Casimir bounds for Ni₇ as a vertex-sharing double cubane

All 7 sites are Ni²⁺ (s = 1). H = Σ J Sᵢ·Sⱼ over 12 bonds (model values, cm⁻¹):
J = 20 on 1–2, 1–3, 1–4, 2–3, 2–4, 3–4, 4–5, 4–6, 4–7, 5–6, 5–7, 6–7
Bound E₀, the lowest of its 2187 energies, by splitting H into solvable pieces.

Bounds are rounded outwards (lower ones down, upper ones up). Gaps, the slack and its shares come from the printed numbers.

If H is a sum of pieces, E₀ is at least the sum of their lowest eigenvalues. S(A) sums the spins on the sites A, so S(A)² = Σ s(s+1) + 2Σ Sᵢ·Sⱼ. Two such spins of sizes a and b, coupled to c (written a ⊗ b → c), have S(A)·S(B) = [c(c+1) − a(a+1) − b(b+1)]/2. Images are under the 72 symmetries generated by (2 3), (6 7), (5 6), (1 2) and (1 5)(2 6)(3 7).

Minimizing each bond, E₀ ≥ −12×20×1×(1 + 1) = −480. That would need S₄·S(1,2,3,5,6,7) = −6×2 = −12, below its minimum −7.

A star is a site with some of its neighbours. A linear program shares the couplings among stars:
  10 S₄·S(1,2,3,5,6,7) ≥ −10×1×(6 + 1) = −70
  10 S₁·S(2,3,4) ≥ −10×1×(3 + 1) = −40; likewise S₂·S(1,3,4), S₃·S(1,2,4), S₅·S(4,6,7), S₆·S(4,5,7) and S₇·S(4,5,6)
Pairs in several pieces get their full J: 2×10 = 20 on 1–2, 1–4 (and pairs equivalent by symmetry). So E₀ ≥ −70 − 6×40 = −310. No weights do better: ⟨Sᵢ·Sⱼ⟩ = −17/12 on 1–2, 1–3, 2–3, 5–6, 5–7, 6–7; −7/6 on 1–4, 2–4, 3–4, 4–5, 4–6, 4–7 obeys all such inequalities at this energy. But it makes S(1,2,3,4)² = 8 + 2×(−3×17/12 − 3×7/6) = −7.5, below its minimum 0.

Adding triangles and tetrahedra:
  10 S(1,2,3,4)² ≥ 0; likewise S(4,5,6,7)²
Subtract the squares' s(s+1) terms, 80×2 = 160. So E₀ ≥ −160. Bicliques such as S(1,2)·S(3,4) gain nothing.

S(A)², S(B)² and S(A)·S(B) commute, so mixed pieces are solvable too, bonded or not:
  17.7 S₄·S(1,2,3,5,6,7) + 4.4 S(1,2,3,5,6,7)² is least at 1 ⊗ 2 → 1: 17.7×(−3) + 4.4×6 = −26.7
  −8.8 S(1,2,3)·S(5,6,7) + 3.3 S(1,2,3)² + 3.3 S(5,6,7)² is least at 3 ⊗ 3 → 6: −8.8×9 + 3.3×12 + 3.3×12 = 0
  2.3 S₄·S(1,2,3) + 2.3 S(1,2,3)² is least at 1 ⊗ 1 → 0: 2.3×(−2) + 2.3×2 = 0 [2 images]
Pairs in several pieces get their full J: 8.8 + 6.6 + 4.6 = 20 on 1–2; 17.7 + 2.3 = 20 on 1–4; 8.8 − 8.8 = 0 on 1–5 (and pairs equivalent by symmetry). Subtract the squares' s(s+1) terms, 60×2 = 120. So E₀ ≥ −26.7 − 120 = −146.7.

Any state's mean energy bounds E₀ from above. A collinear state with 2, 4, 5 down frustrates 1–3, 2–4, 4–5, 6–7 and gives −8×20 + 4×20 = −80. In a coupled state Sᵢ acts as gᵢS(A) (projection theorem), with g = 1 at first. Joining A to B adds the energy K times the product S(A)·S(B), where K = Σ J gᵢgⱼ over the bonds between them:
  S₂ with S₃, 1 ⊗ 1 → 1: product (2 − 2 − 2)/2 = −1, K = 20, energy −20; g scales by 1/2 and 1/2.
  S₁ with S(2,3), 1 ⊗ 1 → 0: product (0 − 2 − 2)/2 = −2, K = 2×20×(1/2) = 20, energy −40.
  S₅ with S₆, 1 ⊗ 1 → 0: product (0 − 2 − 2)/2 = −2, K = 20, energy −40.
  S₄ with S₇, 1 ⊗ 1 → 0: product (0 − 2 − 2)/2 = −2, K = 20, energy −40.
So E₀ ≤ −20 − 3×40 = −140, with S = 0.

method | certified E₀ | relative gap to −140.00
12 bonds | ≥ −480.00 | 243%
+ 81 stars | ≥ −310.00 | 121%
+ 10 triangles and tetrahedra | ≥ −160.00 | 14%
+ 6 bicliques | ≥ −160.00 | 14%
4 pieces as above | ≥ −146.70 | 4.8%
best mixed pieces found (<0.1 s) | ≥ −146.67 | 4.8%
SDP, ⟨O†O⟩ ≥ 0 for O linear in the spins (3 moments, <0.1 s) | ≥ −160.01 | 14%
SDP, O quadratic (19 moments, <0.1 s) | ≥ −145.29 | 3.8%
collinear | ≤ −80.00 | 43%
coupled | ≤ −140.00 | 0
diagonalization (blocks ≤ 105, <0.1 s) | −140.0001 to −139.9999 | <0.001%

Uncertified ⟨Sᵢ·Sⱼ⟩, averaged over images, in one of the degenerate ground states (coupled state in brackets): −0.833 (−0.833) on 1–2, −0.333 (−0.333) on 1–4. The last split's slack, −140 + 146.7 = 6.7, divides among its pieces by how far their means in that state (from unrounded correlations) exceed their minima:
piece | mean | minimum | share with images
−8.8 S(1,2,3)·S(5,6,7) + 3.3 S(1,2,3)² + 3.3 S(5,6,7)² | 6.6 | 0 | 99%
17.7 S₄·S(1,2,3,5,6,7) + 4.4 S(1,2,3,5,6,7)² | −26.60 | −26.7 | 1%
2.3 S₄·S(1,2,3) + 2.3 S(1,2,3)² | 0 | 0 | 0%